Ground-state bootstrap of a Kerr oscillator with two-photon driving

A bosonic mode a has, with no cut-off on the number of quanta,
  H = a†²a² − 4a†a + (a†² + a²) + 0.25(a†³a + a†a³).
Bound its lowest eigenvalue E₀ on both sides.

Bounds, including derived ones, are rounded outwards (lower ones down, upper ones up). Widths and growth factors come from the printed numbers, and keep two significant digits.

Means are taken in a ground state, averaged over a → −a and complex conjugation, so they are real. The equation of motion is
  [a, H] = 0.75a†²a + 2a†a² + 0.25a³ + 2a† − 4a
For y(m, n) = ⟨a†ᵐaⁿ⟩, stationarity is the recursion
  0.25(m − 3n) y(m + 2, n) + 2(m − n) y(m + 1, n + 1) + 0.25(3m − n) y(m, n + 2) − 0.25n(3n + 5) y(m + 1, n − 1) + (m − n)(m + n − 5) y(m, n) + 0.25m(3m + 5) y(m − 1, n + 1) − 0.25n(n − 1)(n + 2) y(m, n − 2) + 0.25m(m − 1)(m + 2) y(m − 2, n) = 0
Some of its first cases, as ⟨[O, H]⟩ = 0, are
  O = a²: 0.5⟨a⁴⟩ + 4⟨a†a³⟩ + 1.5⟨a†²a²⟩ − 6⟨a²⟩ + 5.5⟨a†a⟩ + 2 = 0
  O = a†a³: 4⟨a†²a⁴⟩ + 2⟨a†³a³⟩ − 2⟨a⁴⟩ − 2⟨a†a³⟩ + 10.5⟨a†²a²⟩ + 7.5⟨a†a⟩ = 0
  O = a⁴: ⟨a⁶⟩ + 8⟨a†a⁵⟩ + 3⟨a†²a⁴⟩ − 4⟨a⁴⟩ + 17⟨a†a³⟩ + 18⟨a²⟩ = 0
  O = a†a⁵: 0.5⟨a†a⁷⟩ + 8⟨a†²a⁶⟩ + 3.5⟨a†³a⁵⟩ − 2⟨a⁶⟩ + 4⟨a†a⁵⟩ + 25⟨a†²a⁴⟩ + 35⟨a†a³⟩ = 0
No operator lowers the ground energy, so ⟨O†[H, O]⟩ ≥ 0:
  O = a: −⟨a†a³⟩ − 2⟨a†²a²⟩ − 2⟨a²⟩ + 4⟨a†a⟩ ≥ 0
  O = a†: ⟨a†a³⟩ + 2⟨a†²a²⟩ + 3.5⟨a²⟩ − 4 ≥ 0
  O = a†a: −⟨a†a³⟩ − 4⟨a²⟩ ≥ 0
  O = a²: −2⟨a†²a⁴⟩ − 4⟨a†³a³⟩ − 5.5⟨a†a³⟩ + 6⟨a†²a²⟩ − 2⟨a²⟩ ≥ 0
  O = a†²: 2⟨a†²a⁴⟩ + 4⟨a†³a³⟩ + 15.5⟨a†a³⟩ + 18⟨a†²a²⟩ + 22⟨a²⟩ − 12 ≥ 0

For a short certificate, H equals −18.4 + v†Gv, where the positive pivots of G's Gaussian elimination show that it is a sum of squares:
  v = (a², a†a, a†², 1), G = [0.2094, −0.0319, 0, 1.432; −0.0319, 0.6712, 0.2819, −2.5744; 0, 0.2819, 0.1194, −0.9958; 1.432, −2.5744, −0.9958, 18.1612], pivots ≈ 0.21, 0.67, 1.4×10⁻⁴, 0.029
So E₀ ≥ −18.4.

By themselves, squares O†O with O above degree 2 add nothing, since their leading terms can't cancel. They count in the rows that impose both ⟨O†O⟩ ≥ 0 and ⟨O†[H, O]⟩ ≥ 0. The table has the least and greatest ⟨H⟩ that the constraints allow, for all O up to a degree, from exactly checked semidefinite duals. The width between them is relative to 0.144, the best upper bound's gain over the best coherent state, whose energy is about −18.

constraints | free moments | lower | upper | width | seconds
squares only | 5 | −18.368 | none | — | 0.02
both, degree 2 | 6 | −18.368 | −6.254 | 84 | 0.04
both, degree 3 | 8 | −18.190 | −16.467 | 12 | 0.06
both, degree 4 | 10 | −18.14411 | −18.079 | 0.45 | 0.09
both, degree 5 | 12 | −18.143530666 | −18.1422 | 0.0092 | 0.2
both, degree 6 | 14 | −18.143530567 | −18.1424 | 0.0079 | 0.2
both, degree 7 | 16 | −18.143530567 | −18.143530566 | 6.9×10⁻⁹ | 0.4

A trial state with 70 oscillator states gives E₀ ≤ −18.143530566. With constraints left out at degree 5, each bound's distance from the opposite end of the best interval, [−18.143530567, −18.143530566], grows by the factor in brackets:

restriction | lower | upper
O above degree 2 only annihilates | −18.368 (×2.2×10⁶) | −7.354 (×8100)
O above degree 2 has at most one creation operator | −18.162 (×1.8×10⁵) | −17.556 (×440)
⟨O†[H, O]⟩ ≥ 0 only to degree 4, stationarity kept | −18.14353083 (×2.6) | −18.1359 (×5.7)
⟨O†O⟩ only to degree 4 | −18.14353120 (×6.3) | −18.1420 (×1.2)

With ⟨H⟩ at most the trial state's energy, the constraints bound other means, beside uncertified values.

mean of | certified at degree 5 | an optimum with squares only
a†a | [6.03120, 6.03121] | 6.04
a†²a² | [35.52137, 35.52139] | 35.14
a†² + a² | [−11.86066, −11.86064] | −11.84

The best coherent state, rounded to a = 2.4i, gives E₀ ≤ −17.971. The ratio ⟨a†²a²⟩/⟨a†a⟩² is in [0.9765, 0.9766], so the number distribution is narrower than Poisson's.